Casimir bounds for a Heisenberg magnet on an infinite decorated chain of four sites per cell

Site i has spin sᵢ and spin vector Sᵢ (ħ = 1). H is the sum of h over all shifts of the site numbers by multiples of 4. Enclose the ground-state energy per cell, e₀, for
  (a) h = S₁·S₂ + S₁·S₄ + S₂·S₃ + S₂·S₄ + S₂·S₇ + S₃·S₆, with spin 1 on sites 1 and 4; 3/2 on site 2; 2 on site 3
  (b) h = S₁·S₂ + S₁·S₄ + S₂·S₃ + S₂·S₄ + S₂·S₇ + S₃·S₆, with spin 1 on sites 1 and 4; 2 on sites 2 and 3
  (c) h = 2S₁·S₂ + 2S₁·S₄ − S₂·S₃ + 2S₂·S₄ + 2S₂·S₇ − S₃·S₆, with spin 1 on sites 1, 3 and 4; 1/2 on site 2
  (d) h = 2S₁·S₂ + 2S₁·S₄ + 2S₂·S₃ + 2S₂·S₄ + S₂·S₇ + 3S₃·S₆, with all spins 1/2

Bounds are rounded outwards (lower ones down, upper ones up). Percentages come from the rounded numbers as printed.

(a) Giving each term its own lowest eigenvalue, e₀ ≥ −41/2. Larger blocks can do better, and the addition of angular momenta solves some of them. Translates of a term count as the same term.

If the spins of two groups of sites add up to p ≥ q, the scalar product of their spin vectors is at least −q(p + 1). Allowing stars (a site with some of its neighbours), write h as the sum of the left sides in
  S₁·S₄ ≥ −1·2 = −2
  S₆·(S₃ + S₅ + S₇ + S₈ + S₁₁) ≥ −(3/2)·9 = −27/2
So e₀ ≥ −31/2 = −15.5.

Over all pairs of a group with total spin S, Σ Sᵢ·Sⱼ = [S(S+1) − Σ sᵢ(sᵢ+1)]/2. Allowing fully connected groups, write h as the sum of the left sides in
  S₆·(S₃ + S₇ + S₁₁) ≥ −(3/2)·7 = −21/2
  S₁·S₂ + S₁·S₄ + S₂·S₄ ≥ (3/4 − 2·2 − 15/4)/2 = −7/2
So e₀ ≥ −14. Allowing bipartite blocks (two groups with every bond between them) gains nothing.

For an upper bound, take coherent spins in a plane, with sites 1 to 4 at 0°, 150°, 330°, 300° in every cell. Each bond gives its coupling times sᵢsⱼ times a cosine. Leaving out any zeros, ⟨h⟩ = (3/2)·(−√3/2) + 1/2 + 3·(−1) + (3/2)·(−√3/2) + 3·(−1) + 3·(−1) = −17/2 − 3√3/2 ≤ −11.0980.

Hence −14 ≤ e₀ ≤ −11.0980, a gap of 26% of the trial energy's depth below the spectrum's mean (at 0).

(b) Term by term, e₀ ≥ −26.

Allowing stars, write h as the sum of the left sides in
  S₁·S₄ ≥ −2
  S₆·(S₃ + S₅ + S₇ + S₈ + S₁₁) ≥ −2·9 = −18
So e₀ ≥ −20.

Allowing fully connected groups, write h as the sum of the left sides in
  S₆·(S₃ + S₇ + S₁₁) ≥ −2·7 = −14
  S₁·S₂ + S₁·S₄ + S₂·S₄ ≥ (0 − 2·2 − 6)/2 = −5
So e₀ ≥ −19. Allowing bipartite blocks gains nothing.

For an upper bound, take the state, repeated every four sites, with
  S₁ᶻ = S₄ᶻ = 1, S₂ᶻ = −2, S₃ᶻ = 2
A bond between separate factors of the state gives ⟨Sᵢᶻ⟩⟨Sⱼᶻ⟩. This gives ⟨h⟩ = −2 + 1 + (−2)·2 − 2 + (−2)·2 + 2·(−2) = −15.

Hence −19 ≤ e₀ ≤ −15, a gap of 27% of the trial energy's depth below the spectrum's mean (at 0).

(c) Term by term, e₀ ≥ −11.

Allowing stars, write h as the sum of the left sides in
  −S₂·S₃ ≥ −1/2
  −S₃·S₆ ≥ −1/2
  2S₁·S₄ ≥ −2·1·2 = −4
  2S₂·(S₁ + S₄ + S₇) ≥ −2·(1/2)·4 = −4
So e₀ ≥ −9.

Allowing fully connected groups, write h as the sum of the left sides in
  −S₂·S₃ ≥ −1/2
  −S₃·S₆ ≥ −1/2
  2S₂·S₇ ≥ −2·(1/2)·2 = −2
  2[S₁·S₂ + S₁·S₄ + S₂·S₄] ≥ 2(3/4 − 2·2 − 3/4)/2 = −4
So e₀ ≥ −7. Allowing bipartite blocks gains nothing.

For an upper bound, take the state, repeated every eight sites, with
  S₆ and S₁₁ coupled to spin 1/2 down, with scalar product −1 and ⟨S₆ᶻ⟩ = 1/6, ⟨S₁₁ᶻ⟩ = −2/3
  S₇ and S₂ coupled to spin 1/2 up, with scalar product −1 and ⟨S₂ᶻ⟩ = −1/6, ⟨S₇ᶻ⟩ = 2/3
  the singlets S₁·S₄ = S₅·S₈ = −2
The moments follow from a rule: if spins p and q are coupled to total spin S with Sᶻ = S, the first has the mean z component [S(S+1) + p(p+1) − q(q+1)]/(2S + 2). Two cells give e₀ ≤ [2·(−2) − (−1/6)·(−2/3) + 2·(−1) − (−2/3)·(1/6) + 2·(−2) − (1/6)·(2/3) + 2·(−1) − (2/3)·(−1/6)]/2 = −6.

Hence −7 ≤ e₀ ≤ −6, a gap of 17% of the trial energy's depth below the spectrum's mean (at 0).

(d) Term by term, e₀ ≥ −9.

Allowing stars, write h as the sum of the left sides in
  2S₁·S₄ ≥ −2·(1/2)·(3/2) = −3/2
  S₆·S₃ ≥ −(1/2)·(3/2) = −3/4
  S₆·(S₃ + S₅ + S₇ + S₈) ≥ −(1/2)·3 = −3/2
  S₆·(S₃ + S₅ + S₇ + S₈ + S₁₁) ≥ −(1/2)·(7/2) = −7/4
The shared terms add up: 1 + 1 + 1 = 3 for S₃·S₆; 1 + 1 = 2 for S₁·S₂, S₂·S₃, S₂·S₄. So e₀ ≥ −11/2 = −5.5.

Allowing fully connected groups, write h as the sum of the left sides in
  S₆·S₃ ≥ −3/4
  S₆·(S₃ + S₇) ≥ −(1/2)·2 = −1
  S₆·(S₃ + S₇ + S₁₁) ≥ −(1/2)·(5/2) = −5/4
  2[S₁·S₂ + S₁·S₄ + S₂·S₄] ≥ 2(3/4 − 3·(3/4))/2 = −3/2
Here 1 + 1 + 1 = 3 for S₃·S₆; 1 + 1 = 2 for S₂·S₃. So e₀ ≥ −9/2 = −4.5. Allowing bipartite blocks gains nothing.

For an upper bound, take the state, repeated every four sites, with
  the singlets S₁·S₄ = S₃·S₆ = −3/4
This gives ⟨h⟩ = 2·(−3/4) + 3·(−3/4) = −15/4 = −3.75.

Hence −4.5 ≤ e₀ ≤ −3.75, a gap of 20% of the trial energy's depth below the spectrum's mean (at 0). A ring of 12 sites gives −4.166 (uncertified).